Confining the equilibrium size of ¹A₁ in two electrons on four charges 1/3 (pair of crossed bonds 3R/2 apart)

Two electrons move in the continuum around fixed point charges: the bonds X(1)–X(2) and X(3)–X(4) have length R and are perpendicular to each other and to the line between their midpoints, which are 3R/2 apart. In atomic units Ĥ = h₁ + h₂ + 1/r₁₂ + C/R, with h = −∇²/2 − (1/3)/r_X(1) − (1/3)/r_X(2) − (1/3)/r_X(3) − (1/3)/r_X(4). Here C/R is the centres' exact repulsion, so C is 2·(1/9)/1 + 4·(1/9)/1.658 ≈ 0.490. The point group is D2d, with X(1) at (0.35, −0.35, −0.75)R, X(2) at (−0.35, 0.35, −0.75)R, X(3) at (0.35, 0.35, 0.75)R and X(4) at (−0.35, −0.35, 0.75)R. E(R) is the lowest level in ¹A₁ (totally symmetric). Where is its minimum, with the shape held fixed?

Bounds are rounded outwards (lower ones down, upper ones up), C is rounded down in the bound for small R, and each chord's constant term comes from its rounded slope. Gaps and percentages come from the printed numbers, and the gaps are rounded up.

At each size, h is replaced by certified lower bounds on its levels, and 1/r₁₂ by the smaller (Q r₁₂ Q)⁻¹ on a set Q of orbital pairs. That is Bazley's lower bound on E, and it also gives a ρ below the next level. A normalized ψ of K correlated Gaussians gives the upper bound λ, with residual r = (Ĥ − λ)ψ. For a shift c that makes Ĥ + c positive, (Ĥ − E)(Ĥ − ρ)/(Ĥ + c) ≥ 0. This weighted form of Temple's inequality puts E within the gap μ(ρ + c)/(ρ − λ) of λ, for a certified μ ≥ ⟨r|(Ĥ + c)⁻¹|r⟩, rounded up far enough to cover the rounding of λ. An uncertified scan with a small basis locates the well and guides the choice of sizes. At R = 1.67, where ρ = −0.213 and c = 1.047:

K | λ | weighted gap
8 | −0.2889 | 0.00116·0.834/0.0759 ≤ 0.0128
16 | −0.28932 | 0.000166·0.834/0.07632 ≤ 0.00182
32 | −0.289379 | 1.80×10⁻⁵·0.834/0.076379 ≤ 0.000197
64 | −0.2893855 | 1.90×10⁻⁶·0.834/0.0763855 ≤ 0.0000208
128 | −0.28938617 | 2.91×10⁻⁷·0.834/0.07638617 ≤ 0.00000318

The well's lowest upper bound is U = −0.28938617, at R = 1.67. Other sizes, each with its own c, can do with fewer Gaussians where they lie well above that:

R | Bazley | ρ | K | λ | weighted gap | best lower bound L | seconds
0.6 | −0.0641 | 0.068 | 8 | −0.0530 | 0.00155·1.701/0.1210 ≤ 0.0218 | −0.0641 | 14
1.2 | −0.2799 | −0.180 | 16 | −0.27226 | 0.000155·1.182/0.09226 ≤ 0.00199 | −0.27425 | 14
1.53 | −0.2938 | −0.207 | 64 | −0.2883089 | 1.75×10⁻⁶·1.043/0.0813089 ≤ 0.0000225 | −0.2883314 | 31
1.635 | −0.2951 | −0.212 | 128 | −0.28931635 | 3.63×10⁻⁷·0.849/0.07731635 ≤ 0.00000399 | −0.28932034 | 74
1.662 | −0.2950 | −0.213 | 128 | −0.28938050 | 2.48×10⁻⁷·0.833/0.07638050 ≤ 0.00000271 | −0.28938321 | 75
1.67 | −0.2949 | −0.213 | 128 | −0.28938617 | 2.91×10⁻⁷·0.834/0.07638617 ≤ 0.00000318 | −0.28938935 | 66
1.685 | −0.2948 | −0.213 | 128 | −0.28938117 | 2.32×10⁻⁷·0.837/0.07638117 ≤ 0.00000255 | −0.28938372 | 65
1.71 | −0.2947 | −0.214 | 128 | −0.28932946 | 3.56×10⁻⁷·0.82/0.07532946 ≤ 0.00000388 | −0.28933334 | 81
1.82 | −0.2935 | −0.215 | 64 | −0.2885428 | 2.11×10⁻⁶·0.796/0.0735428 ≤ 0.0000229 | −0.2885657 | 30
2.3 | −0.2821 | −0.214 | 32 | −0.278905 | 1.83×10⁻⁵·0.673/0.064905 ≤ 0.000190 | −0.279095 | 17
5 | −0.2163 | −0.176 | 8 | −0.21544 | 0.000669·0.356/0.03944 ≤ 0.00604 | −0.2163 | 11
11 | −0.1581 | −0.139 | 8 | −0.15773 | 0.000197·0.347/0.01873 ≤ 0.00365 | −0.1581 | 11

Scaling lengths by R turns R²Ĥ into a kinetic energy plus R times a fixed potential, so R²E is concave and lies above its chords. Between sizes a and b, R²(E − U) is therefore at least its own chord less |U|(R − a)(b − R). Give each size with L > U the reach w = R√((L − U)/|U|), rounded down. By Cauchy–Schwarz, E stays above U between two sizes whose reaches add up to more than the step between them:

R | L − U | w | w + next w, against the step
0.6 | 0.22528617 | 0.529 | 0.803 > 0.6
1.2 | 0.01513617 | 0.274 | 0.3663 > 0.33
1.53 | 0.00105477 | 0.0923 | 0.1169 > 0.105
1.635 | 0.00006583 | 0.0246 | 0.02991 > 0.027
1.662 | 0.00000296 | 0.00531 | —
1.67 | −0.00000318 | no reach | —
1.685 | 0.00000245 | 0.0049 | 0.028 > 0.025
1.71 | 0.00005283 | 0.0231 | 0.12 > 0.11
1.82 | 0.00082047 | 0.0969 | 0.5299 > 0.48
2.3 | 0.01029117 | 0.433 | 2.943 > 2.7
5 | 0.07308617 | 2.51 | 9.91 > 6
11 | 0.13128617 | 7.4 | —

For small R, uniting the centres and dropping the electrons' repulsion (1s², charge 4/3) gives E ≥ −16/9 + 0.4902/R, which is at least −0.15 up to R = 0.3. Its reach there is 0.208, and 0.737 > 0.3 joins it to R = 0.6. For large R, the lowest level of h is above −0.1318 at R = 11 and never falls on stretching (Lieb and Simon), so from there on E ≥ −0.2636 > U. Over all R, then, E is lowest between R = 1.662 and 1.685 (±0.69%). The chords there, rounded down to R²E ≥ 0.80675215 − 0.96636534R and 0.81254752 − 0.96983562R, keep E above −0.2893894 and −0.2893927, so that minimum is in [−0.2893927, −0.28938617]. The minimum is between 0.17827505 and 0.1782816 below separated centres with one 1s electron on a charge 1/3 and one 1s electron on another charge 1/3 (−1/18 − 1/18 = −1/9), a depth known to ±0.0018%. Other ways of breaking up, or of changing shape, may lie lower. Bazley's bounds alone first exceed U at R = 1.2 and 2.3, going outwards.